A strict-correlation bound on the ground state of two electrons hopping on 5 sites of a square lattice

A finite lattice model has two spin-polarized electrons, at most one per site. The sites are A (1,0), B (0,1), C (1,1), D (2,1), E (2,2):

    A
  B C D
      E

The Coulomb pair energy 100/r is rounded to w = 100, 71, 50, 45 at squared distances r² = 1, 2, 4, 5. A neutralizing background, −(2/5)Σ_j w_ij, gives the rounded site energies v = A −115, B −106, C −148, D −128, E −104. With n_i counting the particles on site i, the Hamiltonian is Ĥ = T + Σ v_i n_i + W, where W is the total repulsion and T hops with amplitude −t = −50 along the bonds AC, BC, CD, DE. E₀ is its lowest eigenvalue.

Bounds are rounded outwards (lower ones down, upper ones up). Gaps come from the printed numbers.

The pair energies are
   B   C   D   E
A 71 100  71  45
B    100  50  45
C        100  71
D            100

Upper bounds. Without hopping, the best configuration (list of occupied sites) is BD, with repulsion 50 and site energy −234, so E₀ ≤ −184. A trial vector from diagonalizing 10 states gives E₀ ≤ −305.34, with ⟨n⟩ = A 0.24, B 0.26, C 0.51, D 0.51, E 0.48. Gaps are relative to the 121.34 that hopping gains.

Lower bounds. For any potential u, Ĥ = (T + Σ (v_i + u_i) n_i) + (W − Σ u_i n_i). The first part describes free fermions, and is at least the sum of its lowest filled levels, which are rounded down here. The second is classical, and is at least its minimum over the 10 configurations.
1. Take u = 0. The filled levels sum to −224.73 − 154.48 = −379.21. The classical minimum is 45, at AE (tied with BE). So E₀ ≥ −334.21 (gap 24%).
2. Take u = −v, which leaves bare hopping. The filled levels sum to −92.39 − 38.27 = −130.66. The classical minimum is 50 − 234 = −184, at BD. So E₀ ≥ −314.66 (gap 7.7%).
3. Take the mean field of the trial occupations, Σ_{j≠i} w_ij ⟨n_j⟩, rounded and shifted: u = (17, 5, 25, 19, 0). The filled levels sum to −205.24 − 144.05 = −349.29. The classical minimum is 50 − 24 = 26, at BD. So E₀ ≥ −323.29 (gap 15%).
4. Maximize over u, which is Kohn–Sham theory with the strictly correlated functional, and round: u = (21, 0, 47, 28, 2). The filled levels sum to −193.06 − 139.44 = −332.50. The classical minimum is 71 − 49 = 22, at AD (tied with AE, BD and CE). So E₀ ≥ −310.50 (gap 4.3%).

Before u is rounded, mixtures of the free ground states and of the classical minima share one density, A 0.20, B 0.30, C 0.50, D 0.49, E 0.51 (uncertified). The determinant of the filled levels is itself a trial state, with energy at most −304.4. The gap of 5.16 has two sources: the trial vector lies 0.74 above step 4's sum of levels and 4.42 above its classical minimum. Eight of the vector's likeliest configurations are
configuration | repulsion W | Σu | W − Σu above its minimum | probability
CE | 71 | 49 | 0 | 0.257
CD | 100 | 75 | 3 | 0.226
BD | 50 | 28 | 0 | 0.142
AD | 71 | 49 | 0 | 0.119
AE | 45 | 23 | 0 | 0.105
BE | 45 | 2 | 21 | 0.099
DE | 100 | 30 | 48 | 0.021
BC | 100 | 47 | 31 | 0.016

Changing the hopping, with u optimized anew and each gap relative to that hopping's gain:
t | E₀ ≥, with u = 0 | E₀ ≥, best u | E₀ ≤ | gap
2 | −231.4 | −187.35 | −184.95 | 253%
5 | −233.4 | −194.52 | −190.26 | 68%
20 | −260.4 | −232.54 | −227.56 | 11%
50 | −334.3 | −310.50 | −305.34 | 4.3%
200 | −723.8 | −702.22 | −696.89 | 1.0%